The mixture A₄B in a two-dimensional trap, with Coulomb forces

Four bosons A of mass 1 and one particle B of mass 2 move in ℝ², each with p²/2m + ½mx² (ħ = ω = 1). A pair at distance r has V = 4/r for AA and V = 6/r for AB. E is the ground-state energy.

Bounds, including those on the pairs' levels, are rounded outwards (lower ones down, upper ones up). The gap and its percentage come from the printed numbers.

The total mass is 4 + 2 = 6. Post's identity makes H − 1 a sum of pair terms ½wp² + ½kr² + V, with k = mm′/6 and w = (m + m′)²/(6mm′). Bazley's projection certifies their levels.
pair | number | k | w | √(wk) | first order | level ≥
AA | 6 | 1/6 | 2/3 | 0.3333 | 0.3333 + 5.0133 | 2.3662
AB | 4 | 1/3 | 3/4 | 0.5000 | 0.5000 + 8.6832 | 3.8638
So E ≥ 1 + 6 × 2.3662 + 4 × 3.8638 = 30.6524.

The internal kinetic energy of A₄ can be reshared, since any normalized mix of pᵢ − P/N, pⱼ − P′/N′ and two species' relative momentum is conjugate to r, with P and P′ their total momenta. A share s from N bosons of total mass M gives like pairs w = 4s/M, and n unlike pairs √w = Σ√(s(N − 1)²/Mn) + √((M + M′)²/6MM′n). A gives 0.67 (was 2/3) to AA and 0.33 (was 1/3) to AB (0.31 s to optimize).
pair | w, rounded down | √(wk) | first order | level ≥
AA | 0.67 × 1 ≥ 0.67000 | 0.3342 | 0.3342 + 5.0070 | 2.3669
AB | [√(0.33 × 9/16) + √(3/16)]² ≥ 0.74624 | 0.4987 | 0.4987 + 8.6941 | 3.8627
Now E ≥ 1 + 6 × 2.3669 + 4 × 3.8627 = 30.6522.

From above take exp(−½Σar²), with a = 0.029 for AA and 0.045 for AB. A pair has ⟨r²⟩ = R and ⟨1/r⟩ = √(π/R), where R is its resistance in a network of conductances a. Modes within A have stiffness 4 × 0.029 + 1 × 0.045 = 0.161. Energies are rounded up.
pair | R | (1/2)a(1/m + 1/m′) | (1/2)kR | ⟨V⟩ | all such pairs
AA | 2/0.161 ≈ 12.422 | 0.0290 | 1.0352 | 2.0116 | 18.4548
AB | (3/4)/0.161 + 1/0.1800 ≈ 10.214 | 0.0338 | 1.7024 | 3.3276 | 20.2552
With the centre of mass, E ≤ 39.7100.

So 30.6524 ≤ E ≤ 39.7100. The gap 9.0576 is 36% of the trial state's Σ|⟨V⟩| = 25.4, and resharing left a wider one, 9.0578, with its rounded shares and levels. Gaussians of the unrounded widths overshoot the reshared levels by totals of 4.2412 for AA and 4.8153 for AB, leaving 0.0013 for the trial state's extra kinetic energy and rounding.

Scaling every V gives:
V for AB | A's share to AB | Post | reshared | upper
1.2/r | 0.34 | 13.315 | 13.315 | 14.996
24/r | 0.33 | 70.516 | 70.515 | 97.884